A sum of squares for a Heisenberg magnet on a graph of five sites and eight bonds

Site i has spin sᵢ and spin vector Sᵢ (ħ = 1). Enclose the lowest eigenvalue E₀ of
  (a) H = 3S₁·S₂ + 3S₁·S₃ + S₂·S₃ + 2S₂·S₄ + 3S₂·S₅ + 2S₃·S₄ + 3S₃·S₅ + 2S₄·S₅, with all spins 1/2
  (b) H = 5S₁·S₂ + 5S₁·S₃ + 5S₂·S₃ + 5S₂·S₄ + 5S₂·S₅ + 5S₃·S₄ + 5S₃·S₅ + 4S₄·S₅, with all spins 1/2

Bounds are rounded outwards (lower ones down, upper ones up). Percentages come from the rounded numbers as printed.

(a) The aim is to write the energy as a constant plus squares A†A, whose means cannot be negative. Write [i j] for 4Sᵢ·Sⱼ. For spins ½, [i j]² = 3 − 2[i j] and [i j][j k] + [j k][i j] = 2[i k]. H is unchanged by the site permutation (2 3). Average the ground state over the group that this generates, and write ≃ between operators that then have equal means. Let K = 4H ≃ 6[1 2] + [2 3] + 4[2 4] + 6[2 5] + 2[4 5], and take
  A₁ = 4 − 2[1 4] − 3[1 5] + [4 5]
    A₁² = 58 − 30[1 4] − 46[1 5] + 18[4 5]
  A₂ = 8 + 2[1 2] + [2 4] + 2[2 5]
    A₂² = 91 + 24[1 2] + 14[2 4] + 24[2 5] + 4[1 4] + 8[1 5] + 4[4 5]
  A₃ = 9 + 3[1 3] + 2[2 3] + 2[3 4] + 3[3 5]
    A₃² = 159 + 36[1 3] + 28[2 3] + 28[3 4] + 36[3 5] + 12[1 2] + 12[1 4] + 18[1 5] + 8[2 4] + 12[2 5] + 12[4 5] ≃ 159 + 48[1 2] + 28[2 3] + 36[2 4] + 48[2 5] + 12[1 4] + 18[1 5] + 12[4 5]
Let W = 2A₁² + 6A₂² + 3A₃², and compare it with the energy term by term:
operator | coefficient in W | in 48K
[1 2] | 6·24 + 3·48 = 288 | 288
[2 3] | 3·28 = 84 | 48
[2 4] | 6·14 + 3·36 = 192 | 192
[2 5] | 6·24 + 3·48 = 288 | 288
[4 5] | 2·18 + 6·4 + 3·12 = 96 | 96
[1 4] | 2·(−30) + 6·4 + 3·12 = 0 | 0
[1 5] | 2·(−46) + 6·8 + 3·18 = 10 | 0
1 | 2·58 + 6·91 + 3·159 = 1139 | 0
So 48K ≃ W − 1139 − 36[2 3] − 10[1 5]. As ⟨W⟩ ≥ 0 and each bracket is −3 or 1, 4E₀ ≥ (−1139 − 36 − 10)/48 = −395/16 = −24.6875.

For an upper bound, take a + 2b − c + d, where a = (1,2)(3,4), b = (1,3)(2,5), c = (2,4)(3,5), d = (1,2)(3,5) are products of singlets (↑↓ − ↓↑)/√2, with the free spin up. Between two of them, Sᵢ·Sⱼ is −3/4 or 3/4 times the overlap if their bonds link i to j in an odd or even number of steps, and otherwise 0. So
  ⟨a|H|a⟩ = (3/4)(−3 − 2) = −15/4
  ⟨a|b⟩ = 1/4, ⟨a|H|b⟩ = (3/16)(−3 − 3 + 1 − 2 − 3 − 2 − 3 + 2) = −39/16
  ⟨a|c⟩ = −1/4, ⟨a|H|c⟩ = (−3/16)(−3 − 3 + 1 − 2 − 3 − 2 − 3 + 2) = 39/16
  ⟨a|d⟩ = 1/2, ⟨a|H|d⟩ = (3/8)(−3 − 2 − 3 + 2) = −9/4
  ⟨b|H|b⟩ = (3/4)(−3 − 3) = −9/2
  ⟨b|c⟩ = −1/4, ⟨b|H|c⟩ = (−3/16)(−3 − 3 + 1 − 2 − 3 − 2 − 3 + 2) = 39/16
  ⟨b|d⟩ = 1/2, ⟨b|H|d⟩ = (3/8)(−3 − 3 + 1 − 3 − 3) = −33/8
  ⟨c|H|c⟩ = (3/4)(−2 − 3) = −15/4
  ⟨c|d⟩ = −1/2, ⟨c|H|d⟩ = (−3/8)(−3 − 2 − 3) = 3
  ⟨d|H|d⟩ = (3/4)(−3 − 3) = −9/2
and ⟨H⟩ = [−15/4 + 4·(−39/16) − 2·(39/16) + 2·(−9/4) + 4·(−9/2) − 4·(39/16) + 4·(−33/8) − 15/4 − 2·3 − 9/2]/[1 + 4·(1/4) − 2·(−1/4) + 2·(1/2) + 4 − 4·(−1/4) + 4·(1/2) + 1 − 2·(−1/2) + 1] = −217/36 ≤ −6.0277.

Hence −6.1719 ≤ E₀ ≤ −6.0277, a gap of 2.4% of the trial energy's depth below the spectrum's mean (at 0). Numerically (uncertified) E₀ ≈ −6.0413, so the lower bound has 91% of the slack.

(b) H is unchanged by the site permutations (2 3) and (4 5). Average the ground state over the group that these generate, and write ≃ between operators that then have equal means. Let K = 4H ≃ 10[1 2] + 5[2 3] + 20[2 4] + 4[4 5], and take
  A₁ = 1 − [1 4] − [1 5] + [4 5]
    A₁² = 10 − 6[1 4] − 6[1 5] + 2[4 5] ≃ 10 − 12[1 4] + 2[4 5]
  A₂ = 10 + 3[1 3] + 3[2 3] + 3[3 4] + 3[3 5]
    A₂² = 208 + 42[1 3] + 42[2 3] + 42[3 4] + 42[3 5] + 18[1 2] + 18[1 4] + 18[1 5] + 18[2 4] + 18[2 5] + 18[4 5] ≃ 208 + 60[1 2] + 42[2 3] + 120[2 4] + 36[1 4] + 18[4 5]
Let W = 3A₁² + A₂²:
operator | in W | in 6K
[1 2] | 60 | 60
[2 3] | 42 | 30
[2 4] | 120 | 120
[4 5] | 3·2 + 18 = 24 | 24
[1 4] | 3·(−12) + 36 = 0 | 0
1 | 3·10 + 208 = 238 | 0
So 6K ≃ W − 238 − 12[2 3]. Thus 4E₀ ≥ (−238 − 12)/6 = −125/3 ≥ −41.6667.

For an upper bound, take the state with
  S₁ + S₄ + S₅ (spin 3/2) and S₂ + S₃ (spin 1) coupled to spin 1/2 up, with scalar product −5/2 and ⟨S₁ᶻ⟩ = ⟨S₄ᶻ⟩ = ⟨S₅ᶻ⟩ = 5/18, ⟨S₂ᶻ⟩ = ⟨S₃ᶻ⟩ = −1/6
In a group of sites at its largest spin p, Sᵢ acts as sᵢ/p times the group's spin, and an inner bond gives sᵢsⱼ. The moments follow from a rule: if spins p and q are coupled to total spin S with Sᶻ = S, the first has the mean z component [S(S+1) + p(p+1) − q(q+1)]/(2S + 2). This gives ⟨H⟩ = 5·(−5/12) + 5·(−5/12) + 5·(1/4) + 5·(−5/12) + 5·(−5/12) + 5·(−5/12) + 5·(−5/12) + 4·(1/4) = −41/4 = −10.25.

Hence −10.4167 ≤ E₀ ≤ −10.25, a gap of 1.6% of the trial energy's depth below the spectrum's mean (at 0). Numerically E₀ ≈ −10.2500, so the lower bound has all of the slack.